The best order of 8 unequal ions on a ring

8 classical particles move on a circle of radius 1: 5 of kind A (charge q = 1), 2 of kind B (charge q = 2) and 1 of kind C (charge q = 9). A pair at chord distance r adds qq′/r. Find the order in the ground state, and enclose its energy E₀.

Bounds, including the cost of other orders, are rounded outwards (lower ones down, upper ones up), and the closest rival's energy down and its slack up. Percentages come from the printed bounds.

Clusters first. Each pair is best off diametrically opposite, which gives AA 10 × 0.5, AB 10 × 1, AC 5 × 4.5, BB 1 × 2, BC 2 × 9. So E₀ ≥ 57.5. The sum of a triple's three such pair energies has the minimum (certified as below) AAA 1.732 (×10), AAB 2.859 (×20), AAC 10.305 (×10), ABB 4.569 (×5), ABC 15.824 (×10), BBC 22.265 (×1). Each pair lies in 6 triples, and dividing the total by 6 gives E₀ ≥ 63.48. The 70 clusters of 4, divided by 15, give 68.31. The 56 clusters of 5, divided by 20, give 72.46.

In a fixed cyclic order a pair's angle θ stays between 0 and 2π, and with r = 2 sin(θ/2) its energy has a second derivative of at least (1/8)qq′. Under shifts δ with Σqδ = 0, the pairs' Taylor terms ½ × (1/8)qq′(δ − δ′)² add up to (9/8)Σqδ², as Σq = 18. So trial angles with net torques G (per radian) bound their whole order by E ≥ E_trial − Σ (2/9)G²/q. Take AABABAAC at 0, 31.1, 68.9, 106.1, 143.3, 181.1, 212.2, 286.1 degrees. For each later particle, a row gives the distance, the pair energy and the torque on that particle, each calculated from the angles.
A₁ | 0.536, 1.86512, 3.351 | 1.131, 1.76776, 1.288 | 1.598, 0.62566, 0.235 | 1.898, 1.05357, 0.175 | 2, 0.50002, −0.002 | 1.922, 0.52041, −0.075 | 1.202, 7.48605, −4.976
A₂ | 0.648, 3.08721, 4.508 | 1.218, 0.82134, 0.535 | 1.66, 1.2048, 0.405 | 1.932, 0.51764, 0.069 | 2, 0.50002, −0.002 | 1.587, 5.67213, −2.176
B₃ | 0.638, 3.1352, 4.658 | 1.209, 3.30798, 2.179 | 1.66, 1.2048, 0.405 | 1.898, 1.05357, 0.175 | 1.896, 9.49599, −1.598
A₄ | 0.638, 3.1352, 4.658 | 1.218, 0.82134, 0.535 | 1.598, 0.62566, 0.235 | 2, 4.5, 0
B₅ | 0.648, 3.08721, 4.508 | 1.131, 1.76776, 1.288 | 1.896, 9.49599, 1.598
A₆ | 0.536, 1.86512, 3.351 | 1.587, 5.67213, 2.176
A₇ | 1.202, 7.48605, 4.976
particle | G | slack
A₁ | 0.004 | 3.6×10⁻⁶
A₂ | 0.012 | 3.2×10⁻⁵
B₃ | −0.023 | 5.9×10⁻⁵
A₄ | 0 | 0
B₅ | 0.023 | 5.9×10⁻⁵
A₆ | −0.012 | 3.2×10⁻⁵
A₇ | −0.004 | 3.6×10⁻⁶
C₈ | 0 | 0
The rows' pair energies sum to 13.81859 + 11.80314 + 18.19754 + 9.0822 + 14.35096 + 7.53725 + 7.48605. The minimum for AABABAAC is therefore in [82.27554, 82.27573].

trial for AABABAAC | lower | upper | gap/E₀
equal spacing | 20 | 88 | 83%
equilibrium rounded to 5° | 81.1 | 82.4 | 1.6%
equilibrium rounded to 1° | 82.2670 | 82.2765 | 0.012%
equilibrium rounded to 0.1° | 82.27554 | 82.27573 | 0.00023%
Measured from the final upper bound, the cluster bounds leave 30%, 23%, 17% and 12%.

The closest rival, AAABBAAC, taken at 0, 30.6, 59.7, 96.8, 143.3, 181.3, 212.5, 286.5, has the torques 0.008, −0.013, 0.025, −0.021, −0.004, 0.009, −0.002, −0.001, so it can't go below its energy less its slack, 82.2985 − 0.0003 = 82.2982. Certifying all 12 orders (up to rotation and reflection) at their equilibria, in interval arithmetic, took 0.02 s.
rank | order | spacings, each to the nearest degree | E, at least
1 | AABABAAC | 31, 38, 37, 37, 38, 31, 74, 74 | 82.27571
2 | AAABBAAC | 31, 29, 37, 47, 38, 31, 74, 74 | 82.2985
3 | AAABABAC | 31, 29, 37, 37, 38, 40, 75, 73 | 82.3278
4 | AABAABAC | 31, 38, 37, 29, 37, 40, 75, 74 | 82.3425
5 | AAAABBAC | 30, 29, 28, 37, 47, 41, 75, 73 | 82.384
6 | AAABACAB | 28, 28, 37, 40, 75, 75, 40, 37 | 82.419
7 | AAABAABC | 30, 29, 37, 37, 29, 38, 87, 73 | 82.517
8 | AAAABABC | 30, 29, 28, 36, 38, 39, 87, 73 | 82.536
9 | AAABAACB | 28, 28, 36, 38, 31, 74, 87, 38 | 82.542
10 | AAAABACB | 28, 28, 28, 37, 40, 75, 87, 38 | 82.623
11 | AAAAABBC | 30, 28, 28, 28, 37, 48, 88, 73 | 82.625
12 | AAAAABCB | 28, 28, 28, 28, 38, 86, 86, 38 | 82.830
The first equilibrium's energy is at most 82.27572. So 82.27571 ≤ E₀ ≤ 82.27572, and the ground state is AABABAAC. Any inequivalent order costs at least 0.022 more, about 0.027% of E₀.